How strongly can electrons and light ions of charge 2 bind?

Electrons of charge −1 and mass 1 neutralize ions of charge 2 and principal masses 1, 1 and 10, in three dimensions, with Coulomb forces, in Hartree units. Both are fermions, whose numbers of flavours (spins and valleys, electrons first) are (2, 1), (2, 8), (4, 2), (4, 8) or (8, 8). We bound e, the least energy per ion over all numbers of particles.

The ratios of lower to upper bounds come from the printed numbers, and are rounded up.

Freeze one species, and let the other, with ν flavours and density ρ, move among them. By the Lieb–Thirring inequality its kinetic energy is at least K∫ρ^(5/3), with K = 0.3(6π²/(1.456ν))^(2/3)/m, where the geometric mean mass m is 1 for electrons and 2.155 for ions. Each step is rounded to the safe side.

Baxter's inequality bounds the whole Coulomb energy by −pΣ1/Dᵢ, Dᵢ being a moving particle's distance to the nearest frozen one, and p = 5 for electrons or 8 for ions. Add and subtract μ for each moving particle. Minimizing over ρ, the well (p/r − μ)₊ around each frozen particle costs at most w/√μ, with w = (π²/2)(0.6/K)^(3/2)p³. So e ≥ −2μ − w/√μ for electrons, and −μ − 2w/√μ for ions.

Flavours | (2, 1) | (2, 8) | (4, 2) | (4, 8) | (8, 8)
electrons move: K | 2.235 | 2.235 | 1.408 | 1.408 | 0.8869
w | 85.81 | 85.81 | 171.6 | 171.6 | 343.3
best μ | 7.72 | 7.72 | 12.3 | 12.3 | 19.5
e ≥ | −46.4 | −46.4 | −73.6 | −73.6 | −117
ions move: K | 1.646 | 0.4115 | 1.037 | 0.4115 | 0.4115
w | 556.1 | 4449 | 1112 | 4449 | 4449
best μ | 67.6 | 271 | 107 | 271 | 271
e ≥ | −203 | −812 | −323 | −812 | −812

Thomas–Fermi theory keeps the screening. By Teller's theorem its molecules lie above their separate atoms. For an atom of charge z, any screened potential zχ(br)/r with χ(0) = 1 gives E ≥ −1.6π(0.6/K)^(3/2)z^(5/2)I/√b − z²bJ/2, with I = ∫χ^(5/2)dy/√y and J = ∫χ′²dy. The best b turns that into −cz^(7/3)/K.

χ(y) | I, a Beta function | J | c ≤
(1 − y)², cut at 1 | B(1/2, 6) = 0.7388 | 4/3 | 2.376
(1 − y)⁸, cut at 1 | B(1/2, 21) = 0.3891 | 64/15 | 2.283
(1 + y)^(−2) | B(1/2, 9/2) = 0.8590 | 4/5 | 2.216
(1 + y)^(−9/2) | B(1/2, 43/4) = 0.5469 | 81/40 | 2.235

By the Lieb–Oxford inequality, exchange and correlation gain at most 1.64∫ρ^(4/3). A share x of the kinetic energy caps that at 1.64²/(4xK) for each moving particle (all for unit charge; moving ions have z = 1/2, and 16 times the energy). So e ≥ −a/(1 − x) − s/x, which at best is −(√a + √s)², with the atoms' a = 11.17/K and s = 1.3448/K for electrons, and 14.08/K and 10.7584/K for ions. Finally, split H = (T₁ + θV) + (T₂ + (1 − θ)V) to use both kinetic energies. Bounds −A and −B go with the coupling's square, so e ≥ −θ²A − (1 − θ)²B, or −AB/(A + B) at best.

Flavours | (2, 1) | (2, 8) | (4, 2) | (4, 8) | (8, 8)
electrons move: a | 4.998 | 4.998 | 7.934 | 7.934 | 12.60
s | 0.6018 | 0.6018 | 0.9552 | 0.9552 | 1.517
e ≥ | −9.07 | −9.07 | −14.4 | −14.4 | −22.9
ions move: a | 8.555 | 34.22 | 13.58 | 34.22 | 34.22
s | 6.537 | 26.15 | 10.38 | 26.15 | 26.15
e ≥ | −30.1 | −121 | −47.8 | −121 | −121
electrons' θ, by Teller | 0.77 | 0.93 | 0.77 | 0.89 | 0.84
e ≥, both, by Baxter | −37.8 | −43.9 | −60.0 | −67.5 | −103
e ≥, both, by Teller | −6.97 | −8.44 | −11.1 | −12.9 | −19.3

From above, distant atoms with two electrons in one spherical 1s orbital and the direction-averaged reduced mass 10/17 give e ≤ −1.675. Fermi seas at ion density n give tn^(2/3) − un^(1/3), or −u²/(4t) at best.

Flavours | (2, 1) | (2, 8) | (4, 2) | (4, 8) | (8, 8)
t, kinetic | 11.24 | 9.645 | 7.076 | 6.272 | 4.147
u, exchange | 5.199 | 3.530 | 4.127 | 3.146 | 2.841
e ≤, seas | −0.601 | −0.322 | −0.601 | −0.394 | −0.486
best lower/best upper | 4.17 | 5.04 | 6.63 | 7.71 | 11.6

So the matter is stable, and its binding is known to within a factor that runs from 4.17 to 11.6.